Certified correlations of the spin-(½, 5/2, ½, 1) Heisenberg chain with bond pattern J, J, J′, J′

Each cell n ∈ ℤ has spins aₙ, bₙ, cₙ and dₙ of lengths ½, 5/2, ½ and 1 (ħ = 1), and

H = Σₙ [aₙ·bₙ + bₙ·cₙ + 1.5 (cₙ·dₙ + dₙ·aₙ₊₁)].

Bound the mean of O = aₙ·cₙ, averaged over n, in every ground state, and then other correlations.

Bounds are rounded outwards (lower ones down, upper ones up). Widths come from the printed bounds.

The spectrum of O runs from −0.75 to 0.25. A matrix-product state of bond dimension χ = 32 has energy at most U = −5.113 per cell. A ground state of H is a trial state for H + tΣₙO, so if that operator's energy is at least L(t), then t⟨O⟩ ≥ L(t) − U.

For t = 1, that operator is the sum of the translates of

K = 0.16 a₁·b₁ + 0.84 a₂·b₂ + b₁·c₁ + 1.5 c₁·d₁ + 1.5 d₁·a₂ + a₁·c₁.

The lowest sectors of K begin at −4.733 for total spin 7/2, −4.935 for 9/2 and −4.9384 for 11/2. So ⟨O⟩ ≥ (−4.939 + 5.113)/1 ≥ 0.174.

Averaged over translations, any state's density matrix on the consecutive sites a₁, b₁, c₁, d₁, a₂, b₂, c₂, d₂ (written a₁…d₂) has equal marginals on its first and last four spins. Minimizing the energy over all such matrices, at round values of t picked with hindsight from the optimization below, gives:

t | L(t) | ⟨O⟩
−1 | −5.329 | ≤ 0.216
−0.5 | −5.221 | ≤ 0.216
−0.2 | −5.1564 | ≤ 0.217
0.2 | −5.0735 | ≥ 0.197
0.5 | −5.014 | ≥ 0.198
1 | −4.918 | ≥ 0.195

With t optimized for each side (in places only coarsely), and shown rounded, the interval closes as follows. Each row rests on separate certificates, which are not printed. Widths are fractions of the operator's spectral range.

best cluster tried of each length, by L(0) | L(0) | best t found (lower, upper) | ⟨O⟩ | width | time
a₁…b₂ | −5.135 | 0.75, −5.8 | 0.180 to 0.25 | 7.0% | 0.6 s
b₁…d₂ | −5.126 | 0.76, −1.6 | 0.182 to 0.225 | 4.3% | 0.7 s
a₁…d₂ | −5.1146 | 0.39, −0.50 | 0.199 to 0.215 | 1.6% | 11 s

Without any U, a₁…d₂ allows −0.75 to 0.25; with U = −3.99999 (χ = 1), −0.179 to 0.25; with U = −5.1071 (χ = 2), 0.189 to 0.222.

The same method bounds other means. The last two columns, from the density matrix that gives L(0) and from the trial state, are uncertified.

operator | spectral range | proved on a₁…d₂ | width | at L(0) | trial state
aₙ·bₙ | 3 | −1.538 to −1.473 | 2.2% | −1.507 | −1.506
cₙ·dₙ | 1.5 | −0.724 to −0.677 | 3.1% | −0.701 | −0.700
aₙ·cₙ | 1 | 0.199 to 0.215 | 1.6% | 0.207 | 0.205
bₙ·dₙ | 6 | 2.286 to 2.343 | 0.95% | 2.315 | 2.310
cₙ·aₙ₊₁ | 1 | 0.190 to 0.207 | 1.7% | 0.199 | 0.197
aₙ·dₙ | 1.5 | −0.405 to −0.351 | 3.6% | −0.378 | −0.370
bₙ·aₙ₊₁ | 3 | −1.011 to −0.912 | 3.3% | −0.962 | −0.950
aₙ·aₙ₊₁ | 1 | 0.141 to 0.189 | 4.8% | 0.165 | 0.149
bₙ·bₙ₊₁ | 15 | 5.586 to 5.865 | 1.9% | 5.755 | 5.645

These averages over n have consequences. The spins aₙ and bₙ are entangled for at least some n, as −1.473 < −1.25, the limit for separable states. The spins cₙ and dₙ are entangled for at least some n, as −0.677 < −0.5.